Completing the square for a linear rotor in an axial field

(a) A linear rotor has H = L² + V with V = 2 cos θ − 6 cos²θ, in units of its rotational constant. E₀ is its lowest energy with L_z = 1. Bound E₀ from below by factorizing H, and from above by a trial state.
(b) As in (a), with V = 16 cos θ − 6 cos²θ.

Bounds are rounded outwards (lower ones down, upper ones up). Gaps, and the percentages by which bounds miss, come from the rounded numbers as printed.

(a) Writing ψ = f(θ) sin θ e^(iϕ) turns H into −∇² + V on f, where ∇²f = f″ + 3f′ cot θ, with weight sin³θ, and V gains the constant 2. With c = cos θ ∈ [−1, 1] and the constant 2 included, V = −6c² + 2c + 2.

For real W(θ), integrating ‖f′ + Wf‖² by parts gives H = A†A + U, with A = d/dθ + W and U = V + div W − W², where div W = W′ + 3W cot θ. As A†A ≥ 0, E₀ ≥ inf U, and a number lies under U if the difference can be written with no negative term.

With W = ac sin θ, U = a²c⁴ + (−a² + 5a − 6)c² + 2c + 2 − a, and inf U is largest near a = 1.70. For W = 2c sin θ,
  div W = 10c² − 2 and W² = 4c² − 4c⁴
  U = 4c⁴ + 2c
  U + 3/4 = 4c⁴ + 2c + 3/4 = (c + 1/2)²[4(c − 1/2)² + 2] ≥ 0
so E₀ ≥ −3/4 = −0.75.

With W = (bc + a) sin θ, U = b²c⁴ + 2abc³ + (a² − b² + 5b − 6)c² + (−2ab + 4a + 2)c − a² − b + 2, and inf U is largest near a = −0.644 and b = 1.13. For W = (7c/6 − 2/3) sin θ,
  div W = 35c²/6 − 8c/3 − 7/6 and W² = −49c⁴/36 + 14c³/9 + 11c²/12 − 14c/9 + 4/9
  U = 49c⁴/36 − 14c³/9 − 13c²/12 + 8c/9 + 7/18
  U + 1/12 = (49/36)(c² − 4c/7 − 7/12)² + (13/216)(c − 2/13)² + 515/67392 ≥ 0
so E₀ ≥ −1/12 > −0.084.

Upper bound. The mean energy of any trial state is at least E₀. Take f = 1 − c, so that f′ = sin θ. Averaging over the normalized measure, ⟨cⁿ⁺²⟩/⟨cⁿ⟩ = (n + 1)/(n + 5) and odd moments vanish, so ⟨c²⟩ = 1/5 and ⟨c⁴⟩ = 3/35. Then
  norm = ⟨c² − 2c + 1⟩ = 1/5 + 1 = 6/5
  kinetic = ⟨−c² + 1⟩ = −1/5 + 1 = 4/5
  potential = ⟨−6c⁴ + 14c³ − 8c² − 2c + 2⟩ = −18/35 − 8/5 + 2 = −4/35
and E₀ ≤ (4/5 − 4/35)/(6/5) = 4/7 < 0.572.

A more flexible state does better. Take f = 1 − c + c², so that f′ = (1 − 2c) sin θ. With ⟨c⁶⟩ = 1/21 as well,
  norm = ⟨c⁴ − 2c³ + 3c² − 2c + 1⟩ = 3/35 + 3/5 + 1 = 59/35
  kinetic = ⟨−4c⁴ + 4c³ + 3c² − 4c + 1⟩ = −12/35 + 3/5 + 1 = 44/35
  potential = ⟨−6c⁶ + 14c⁵ − 20c⁴ + 14c³ − 4c² − 2c + 2⟩ = −2/7 − 12/7 − 4/5 + 2 = −4/5
and E₀ ≤ (44/35 − 4/5)/(59/35) = 16/59 < 0.272.

So −0.084 ≤ E₀ ≤ 0.272, a gap of 4.3% of the height above the bottom of the well (8.24). Numerically (uncertified) E₀ ≈ 0.2420. On the same scale the lower bounds −0.750 and −0.084 miss it by 12% and 4.0%, and the upper bounds 0.572 and 0.272 by 4.0% and 0.36%. In the numerical state, and for the last W, ⟨A†A⟩ makes up 1% of E₀ + 1/12 and ⟨U + 1/12⟩ the other 99%.

(b) With c = cos θ ∈ [−1, 1] and the constant 2 included, V = −6c² + 16c + 2.

With W = a sin θ, U = (a² − 6)c² + (4a + 16)c + 2 − a², and inf U is largest near a = −2.98. For W = −3 sin θ,
  div W = −12c and W² = 9 − 9c²
  U = 3c² + 4c − 7
  U + 25/3 = 3c² + 4c + 4/3 = 3(c + 2/3)² ≥ 0
so E₀ ≥ −25/3 > −8.34.

Upper bound. Take f = 1 − 2c, so that f′ = 2 sin θ. Averaging over the normalized measure, ⟨cⁿ⁺²⟩/⟨cⁿ⟩ = (n + 1)/(n + 5) and odd moments vanish, so ⟨c²⟩ = 1/5 and ⟨c⁴⟩ = 3/35. Then
  norm = ⟨4c² − 4c + 1⟩ = 4/5 + 1 = 9/5
  kinetic = ⟨−4c² + 4⟩ = −4/5 + 4 = 16/5
  potential = ⟨−24c⁴ + 88c³ − 62c² + 8c + 2⟩ = −72/35 − 62/5 + 2 = −436/35
and E₀ ≤ (16/5 − 436/35)/(9/5) = −36/7 < −5.14.

A more flexible state does better. Take f = 1 − 5c + 6c², so that f′ = (5 − 12c) sin θ. With ⟨c⁶⟩ = 1/21 as well,
  norm = ⟨36c⁴ − 60c³ + 37c² − 10c + 1⟩ = 108/35 + 37/5 + 1 = 402/35
  kinetic = ⟨−144c⁴ + 120c³ + 119c² − 120c + 25⟩ = −432/35 + 119/5 + 25 = 1276/35
  potential = ⟨−216c⁶ + 936c⁵ − 1110c⁴ + 532c³ − 92c² − 4c + 2⟩ = −72/7 − 666/7 − 92/5 + 2 = −4264/35
and E₀ ≤ (1276/35 − 4264/35)/(402/35) = −498/67 < −7.43.

So −8.34 ≤ E₀ ≤ −7.43, a gap of 6.6% of the height above the bottom of the well (13.8). Numerically (uncertified) E₀ ≈ −8.204. On the same scale the lower bound misses it by 0.99%, and the upper bounds −5.14 and −7.43 by 22% and 5.6%. In the numerical state, ⟨A†A⟩ makes up 3% of E₀ + 25/3 and ⟨U + 25/3⟩ the other 97%.